⁸⁹Mo in the p1/2–g9/2 shell model with a surface delta force

⁸⁹Mo is modelled as four protons and nine neutrons outside an inert ⁷⁶Sr core, in the finite basis of the orbits 1p1/2 and 0g9/2 at ε = 0 and 0.9 MeV. They interact only through the surface delta force −4πA δ(Ω₁₂), with all radial integrals set to 1 and A = 0.5 MeV for pairs of isospin 0 and 0.3 MeV for isospin 1. Bound the ground-state energy E, the lowest of 6,918 levels.

After allowing for any numerical error, bounds are rounded outwards (lower ones down, upper ones up). Gaps come from the printed numbers, and each set of other percentages is rounded to sum to 100%, counting any unlisted rest.

Diagonal elements of the interaction V, in MeV:
p1/2–p1/2, J = 0, 1: −0.30, −0.50
p1/2–g9/2, J = 4, 5: −1.00, −0.55 (T = 0) and 0, −0.27 (T = 1)
g9/2–g9/2, J = 0…9: −1.50, −1.29, −0.36, −0.56, −0.19, −0.45, −0.11, −0.50, −0.06, −0.91
Between J = 0 pairs in p1/2, g9/2, V ≈ [−0.30, −0.67; −0.67, −1.50].

Average over all determinants of protons (p1/2)² (g9/2)², neutrons (p1/2)² (g9/2)⁷. Pair counts times means of the unrounded V, isospin 0 then 1, are 3·(−0.5000) + 3·(−0.3000) for p1/2–p1/2, 9·(−0.7500) + 27·(−0.1500) for p1/2–g9/2 and 7.7·(−0.6818) + 28.3·(−0.1667) for g9/2–g9/2. With Σε = 8.1, this centroid gives E ≤ −15.06.

H is the sum over 78 pairs of V + (ε₁ + ε₂)/12, whose lowest eigenvalues, with their (J, T), are at least −1.677 (0⁺, 1), −1.485 (1⁺, 0), −0.926 (4⁻, 0) and −0.758 (9⁺, 0). So E ≥ 78·(−1.677) ≥ −130.81. By Sasaki's bound one pair state holds at most (13 − 1)/2 = 6 pairs, so filling the multiplets gives E ≥ 18·(−1.677) + 18·(−1.485) + 42·(−0.926) ≥ −95.81.

Minimizing ⟨H⟩ over two-body density matrices that obey necessary conditions gives a lower bound. Coupled to good angular momentum, the matrix has 18 entries, with ⟨T²⟩ ≥ 35/4. D, Q and G require ⟨O†O⟩ ≥ 0 for O = aa, a†a† and a†a, and T1 and T2 require ⟨O†O + OO†⟩ ≥ 0 for a†a†a† and a†a†a, in blocks labelled by the rank, parity and isospin of O. Where a row's optimum clearly violates a block not yet imposed, one is named. The last row gives up isospin averaging, to fix exactly Z = 4 valence protons.
conditions | blocks, largest size | E ≥ | gap | violated eigenvalue | time
D | 14, 2 | −130.80 | 3115% | G(1⁺, 0): −6.9 | 8 ms
DQ | 28, 2 | −96.58 | 2164% | G(1⁺, 0): −4.2 | 20 ms
DG | 38, 2 | −23.11 | 124% | Q(1⁺, 0): −0.33 | 20 ms
DQG | 52, 2 | −22.44 | 105% | T2(5/2⁺, 1/2): −0.34 | 20 ms
+T1 | 93, 5 | −21.77 | 86% | T2(5/2⁺, 1/2): −0.19 | 40 ms
+T2 | 140, 16 | −20.07 | 39% | – | 0.1 s
+sharp Z | 156, 32 | −19.65 | 28% | – | 0.3 s
From above, Hartree–Fock (0.2 s) gives −16.59 and diagonalization in the better parity sector (3,471 states, 0.2 s) gives −18.66. So −19.65 ≤ E ≤ −18.66 MeV, with the lower bound from the +sharp Z row, whose own certificate isn't printed. Gaps to that upper bound are shares of 3.60 MeV, the trial state's gain below the centroid.

In the trial state, the DQG certificate's squares make up its gap of 3.78 MeV (G 94%, Q 5%, D 1%). Of its 24 G blocks, these matter most. Listed, from unrounded values, are the lowest eigenvalue at the DQ optimum, the MeV lost if the block is dropped, its squares' value in the trial state, and the main transitions in its leading square.
block | eigenvalue | loss | value | transitions
(1⁺, 1) | −1.10 | 2.6 | 1.19 | 75% g9/2→g9/2, 25% p1/2→p1/2
(1⁺, 0) | −4.25 | 1.9 | 0.23 | 97% g9/2→g9/2
(3⁺, 0) | −4.25 | 1.4 | 0.26 | 100% g9/2→g9/2
(5⁻, 0) | −3.86 | 1.2 | 0.19 | 66% g9/2→p1/2, 34% p1/2→g9/2
(5⁺, 0) | −4.25 | 0.97 | 0.31 | 100% g9/2→g9/2
(2⁺, 1) | 2.05 | 0.35 | 0.97 | 100% g9/2→g9/2
(7⁺, 0) | −4.25 | 0.22 | 0.13 | 100% g9/2→g9/2
(4⁺, 0) | 5.19 | 0.13 | 0.17 | 100% g9/2→g9/2

The orbits' occupations (uncertified), and the number of pairs in the fullest J = 0 isotriplet, with I the total spin:
optimum | p1/2 | g9/2 | pairs | ⟨I²⟩
DQ | 2.44 | 10.56 | 55.24 | −2114.1
DQG | 3.00 | 10.00 | 3.53 | 0.0
+T1 | 2.67 | 10.33 | 3.32 | 9.4
+T2 | 3.26 | 9.74 | 3.39 | 1.8
Hartree–Fock | 4.00 | 9.00 | 3.00 | 32.0
diagonalization | 3.31 | 9.69 | 3.11 | 24.8

Neighbouring nuclei, with the same H, have these two lower bounds and upper bound:
nucleus | DQG | +T2, proton number fixed exactly | E ≤
⁸⁷Mo | −18.91 | −16.32 | −15.29
⁸⁸Mo | −20.69 | −18.00 | −17.85
⁸⁹Mo | −22.44 | −19.65 | −18.66
⁹⁰Mo | −23.83 | −21.27 | −21.17
⁹¹Mo | −24.73 | −22.20 | −21.96
Removing a neutron from ⁸⁹Mo changes E by 0.66 to 1.80 MeV. E(⁸⁸Mo) + E(⁹⁰Mo) − 2E(⁸⁹Mo) is between −1.95 and 0.28, which leaves its sign open.